Inner projections for two electrons on a ring

Two spin-polarized electrons on a ring have H = ½(p₁² + p₂²) + V, with V = 5/r along the chord r, for unit radius. For a radius of 5 bohr the energy is E/25 hartree. E is the lowest level with total angular momentum 1.

Bounds are rounded outwards (lower ones down, upper ones up). Gaps come from the printed numbers.

Write the state as f(r) times the free state with momenta 0 and 1. On f, H = 1/2 + K + V, and means ⟨…⟩ have the weight r²/(4 − r²)^(1/2) on [0, 2]. Here Krᵏ = ¼k(k + 2) rᵏ − k(k + 1) rᵏ⁻², so Kr = −2/r + (3/4)r and Kr² = −6 + 2r². Its levels are 0, 2, 6, 12, … ⟨Krᵏ⟩ = 0 and ⟨r⟩ = μ = (16/3)/π ≈ 1.697653 give ⟨r⁻¹⟩ = (3/8)μ, ⟨r²⟩ = 3, ⟨r³⟩ = (16/5)μ, ⟨r⁴⟩ = 10 and ⟨r⁵⟩ = (384/35)μ.

Schwarz's inequality gives V ≥ |g⟩⟨g|/⟨g²/V⟩ for any g. Choosing g = (K − ε)f makes this weaker repulsion solvable: it lifts as many of K's levels above ε as the quadratic form G = ⟨fg⟩ + ⟨g²/V⟩ has negative directions. Try f = 1 + (5/2)r, with Kf = −5/r + (15/8)r and 1/V = r/5:
⟨f²⟩ = ⟨1 + 5r + (25/4)r²⟩ = 1 + 5μ + 75/4 = 79/4 + 5μ
⟨f Kf⟩ = ⟨−5/r − 25/2 + (15/8)r + (75/16)r²⟩ = −(15/8)μ − 25/2 + (15/8)μ + 225/16 = 25/16
⟨rf²⟩ = ⟨r + 5r² + (25/4)r³⟩ = μ + 15 + 20μ = 15 + 21μ
⟨rf Kf⟩ = ⟨−5 − (25/2)r + (15/8)r² + (75/16)r³⟩ = −5 − (25/2)μ + 45/8 + 15μ = 5/8 + (5/2)μ
⟨r(Kf)²⟩ = ⟨25/r − (75/4)r + (225/64)r³⟩ = (75/8)μ − (75/4)μ + (45/4)μ = (15/8)μ.
So G ≈ 2.1991 − 30.186ε + 10.130ε², negative from 0.075 to 2.905. K's next level is 2, so this proves only E − 1/2 ≥ 2. This f has the exact cusp, so (K + V)f = 25/2 + (15/8)r, with mean 2.93209 and variance 0.128. Temple's bound would need a mean below the free level 2.

At ε = 2.899, two levels must be lifted:
f = 1 + 0.29r − 0.46r²
g = −0.58/r − 0.139 − 0.62321r + 0.41354r²
⟨fg⟩ ≈ −0.1531
⟨g²/V⟩ ≈ 0.04647;
f = 1 + 1.6r + 2r²
g = −3.2/r − 14.899 − 3.4384r − 1.798r²
⟨fg⟩ ≈ ⟨−3.2/r − 20.019 − 33.6768r − 37.0974r² − 9.7536r³ − 3.596r⁴⟩ ≈ −279.466
⟨g²/V⟩ ≈ ⟨2.048/r + 19.0707 + 48.7972r + 22.7929r² + 13.0799r³ + 2.4729r⁴ + 0.646561r⁵⟩ ≈ 279.422.
G ≈ [[−0.10663, 0.00169], [0.00169, −0.044]] is negative definite, so E − 1/2 ≥ 2.899. Bazley's projection on 1, 2, 4, 8 and 16 of K's eigenfunctions gives 2.000, 2.89895, 2.89923, 2.899408 and 2.899453.

Building f from the first n of 1, r, r², …, with Rayleigh–Ritz in the same, encloses E − 1/2. Gaps are relative to V's shift of this level, about 2.90.
n | lower | upper | gap | time
2 | 2.889 | 2.908 | 0.66% | 10 ms
3 | 2.899440 | 2.899486 | 0.0016% | 10 ms
4 | 2.899467048 | 2.899467103 | 1.9×10⁻⁶% | 20 ms
So 3.399467048 ≤ E ≤ 3.399467103.